The order of the low levels of H₇⁵⁺ (pentagonal bipyramid, R = 3 bohr)

Two electrons move in the continuum around fixed nuclei: H(1) and H(2) are the poles of a pentagonal bipyramid with every edge R, and H(3), H(4), H(5), H(6) and H(7) go round its equator, where R = 3. In atomic units Ĥ = h₁ + h₂ + 1/r₁₂, with h = −∇²/2 − 1/r_H(1) − 1/r_H(2) − 1/r_H(3) − 1/r_H(4) − 1/r_H(5) − 1/r_H(6) − 1/r_H(7). Energies omit the nuclear repulsion, 15·1/3 + 1/3.154 + 5·1/4.854 ≈ 6.347. The point group is D5h, with H(1) at (0, 0, 1.58) and H(3) at (2.55, 0, 0) and the others placed by symmetry. Levels are numbered 1¹A₁′, 2¹A₁′, … in each sector. How much of their order can be proved?

Bounds are rounded outwards (lower ones down, upper ones up). Gaps come from the printed numbers.

The states of h below −1.02 are counted by the eigenvalues above 1 of its Birman–Schwinger kernel. Expanding that in 1428 Sturmians, with a bound on the rest, shows that eigenvalue number 29 is at most 0.976, so there are only 28: 5×a₁′ + 4×e₁′ + 3×a₂″ + 3×e₂′ + 2×e₁″ + e₂″. Gaussian orbitals |i⟩ approximate those, and e₁′ + e₂′ + a₂″ more allow for correlation. Bounds on their residuals prove h ≥ Σ eᵢ|i⟩⟨i| − 1.02(1 − P), where P projects on all 33. These are the main ones used below, with their radius about the centre of charge, their mean inverse distance from each kind of centre (which shows where they sit) and their e:

orbital | √⟨r²⟩ | ⟨1/r_H(1)⟩ | ⟨1/r_H(3)⟩ | e
1a₁′ | 1.85 | 0.60 | 0.39 | −2.7497
1e₁′ | 2.47 | 0.39 | 0.44 | −2.3383
1a₂″ | 2.04 | 0.77 | 0.33 | −2.3359
2a₁′ | 2.60 | 0.53 | 0.42 | −2.0813
1e₂′ | 2.8 | 0.34 | 0.47 | −2.0216
3a₁′ | 2.8 | 0.47 | 0.31 | −1.6776
1e₁″ | 2.9 | 0.39 | 0.32 | −1.6452

Without repulsion a configuration has its bare energy, the sum of its e. A state with an electron outside P is only known to lie above −2.7497 − 1.02 = −3.7697, a ceiling on every bound from these orbitals. Bazley's projection restores part of the repulsion: by Cauchy–Schwarz, 1/r₁₂ is at least the operator that is (Q r₁₂ Q)⁻¹ on a set Q of configurations and 0 elsewhere, so that replacement lowers every level. Here Q holds all 1089 products, and the true Ĥ in the same space gives upper bounds (27 s). Each gap is relative to the level's distance below the one-electron ion at −2.749.

level | leading configuration (uncertified) | its bare energy | lower | upper | gap
1¹A₁′ | (1a₁′)² 94% | −2.7497 − 2.7497 = −5.4994 | −5.047 | −5.034 | 0.57%
1³E₁′ | 1a₁′ 1e₁′ 98% | −2.7497 − 2.3383 = −5.0880 | −4.763 | −4.757 | 0.30%
1³A₂″ | 1a₁′ 1a₂″ 98% | −2.7497 − 2.3359 = −5.0856 | −4.731 | −4.722 | 0.46%
1¹E₁′ | 1a₁′ 1e₁′ 94% | −2.7497 − 2.3383 = −5.0880 | −4.655 | −4.639 | 0.85%
1¹A₂″ | 1a₁′ 1a₂″ 89% | −2.7497 − 2.3359 = −5.0856 | −4.578 | −4.546 | 1.8%
1³A₁′ | 1a₁′ 2a₁′ 98% | −2.7497 − 2.0813 = −4.8310 | −4.486 | −4.475 | 0.64%
2¹A₁′ | 1a₁′ 2a₁′ 68% | −2.7497 − 2.0813 = −4.8310 | −4.484 | −4.472 | 0.70%
1¹E₂′ | 1a₁′ 1e₂′ 68% | −2.7497 − 2.0216 = −4.7713 | −4.468 | −4.462 | 0.35%
1³E₂′ | 1a₁′ 1e₂′ 97% | −2.7497 − 2.0216 = −4.7713 | −4.443 | −4.433 | 0.59%
1³A₂′ | (1e₁′)² 98% | −2.3383 − 2.3383 = −4.6766 | −4.359 | −4.352 | 0.44%
1¹E₁″ | 1e₁′ 1a₂″ 92% | −2.3383 − 2.3359 = −4.6742 | −4.331 | −4.321 | 0.64%
1³E₁″ | 1e₁′ 1a₂″ 98% | −2.3383 − 2.3359 = −4.6742 | −4.329 | −4.319 | 0.64%
2¹E₂′ | (1e₁′)² 63% | −2.3383 − 2.3383 = −4.6766 | −4.277 | −4.255 | 1.5%
3¹A₁′ | (1e₁′)² 71% | −2.3383 − 2.3383 = −4.6766 | −4.257 | −4.232 | 1.7%
4¹A₁′ | (1a₂″)² 57% | −2.3359 − 2.3359 = −4.6718 | −4.186 | −4.140 | 3.3%
2³E₁′ | 1e₁′ 2a₁′ 88% | −2.3383 − 2.0813 = −4.4196 | −4.129 | −4.120 | 0.66%
2¹E₁′ | 1e₁′ 2a₁′ 57% | −2.3383 − 2.0813 = −4.4196 | −4.113 | −4.106 | 0.52%
2³E₂′ | 1e₁′ 1e₂′ 95% | −2.3383 − 2.0216 = −4.3599 | −4.108 | −4.102 | 0.44%
2³A₂″ | 1a₂″ 2a₁′ 97% | −2.3359 − 2.0813 = −4.4172 | −4.105 | −4.094 | 0.82%
2³A₁′ | 1a₁′ 3a₁′ 96% | −2.7497 − 1.6776 = −4.4273 | −4.098 | −4.082 | 1.2%
2³E₁″ | 1a₁′ 1e₁″ 97% | −2.7497 − 1.6452 = −4.3949 | −4.071 | −4.059 | 0.92%

The same calculation puts every other level at −4.045 or above, so exactly 5·1 + 5·2 + 5·3 + 6·6 = 66 states lie lower, counting each level's spin and spatial degeneracy. The proved order is 1¹A₁′ < 1³E₁′ < 1³A₂″ < 1¹E₁′ < 1¹A₂″ < {1³A₁′, 2¹A₁′} < 1¹E₂′ < 1³E₂′ < 1³A₂′ < {1¹E₁″, 1³E₁″} < {2¹E₂′, 3¹A₁′} < 4¹A₁′ < 2³E₁′ < {2¹E₁′, 2³E₂′, 2³A₂″, 2³A₁′} < 2³E₁″, with chains of overlapping enclosures in braces. Within braces, 2¹E₁′ lies below 2³A₂″ and 2³A₁′; 2³E₂′ lies below 2³A₁′. Repulsion puts 2³E₂′ below 2³A₁′, although 1e₁′ 1e₂′ starts 0.0674 above 1a₁′ 3a₁′.

Separate Temple–Lehmann bounds with correlated Gaussians narrow 1¹A₁′ to [−5.037149, −5.036920], 1³E₁′ to [−4.758890, −4.758491], 1³A₂″ to [−4.723931, −4.723813], 2¹A₁′ to [−4.4760, −4.4745], 3¹A₁′ to [−4.2418, −4.2381] and 4¹A₁′ to [−4.1581, −4.1515]. That sharpens the order to 1¹A₁′ < 1³E₁′ < 1³A₂″ < 1¹E₁′ < 1¹A₂″ < {1³A₁′, 2¹A₁′} < 1¹E₂′ < 1³E₂′ < 1³A₂′ < {1¹E₁″, 1³E₁″} < 2¹E₂′ < 3¹A₁′ < 4¹A₁′ < 2³E₁′ < {2¹E₁′, 2³E₂′, 2³A₂″, 2³A₁′} < 2³E₁″. Within braces, 2¹E₁′ lies below 2³A₂″ and 2³A₁′; 2³E₂′ lies below 2³A₁′.

Where one configuration makes up at least half of both a triplet and a singlet of the same symmetry, the best of these enclosures test Hund's rule. The means are those of the pure configuration in each spin:

configuration | levels | ⟨r₁₂⟩ | ⟨1/r₁₂⟩ | singlet − triplet | lower level
1a₁′ 1e₁′ | 1³E₁′, 1¹E₁′ | 3.27, 2.50 | 0.345, 0.503 | [0.103491, 0.119890] | triplet
1a₁′ 1a₂″ | 1³A₂″, 1¹A₂″ | 2.99, 2.10 | 0.375, 0.629 | [0.145813, 0.177931] | triplet
1a₁′ 2a₁′ | 1³A₁′, 2¹A₁′ | 3.05, 2.89 | 0.367, 0.479 | [−0.0010, 0.0115] | undecided
1a₁′ 1e₂′ | 1³E₂′, 1¹E₂′ | 3.19, 3.11 | 0.351, 0.408 | [−0.035, −0.019] | singlet
1e₁′ 1a₂″ | 1³E₁″, 1¹E₁″ | 3.06, 3.02 | 0.367, 0.392 | [−0.012, 0.008] | undecided
1e₁′ 2a₁′ | 2³E₁′, 2¹E₁′ | 3.73, 2.93 | 0.314, 0.446 | [0.007, 0.023] | triplet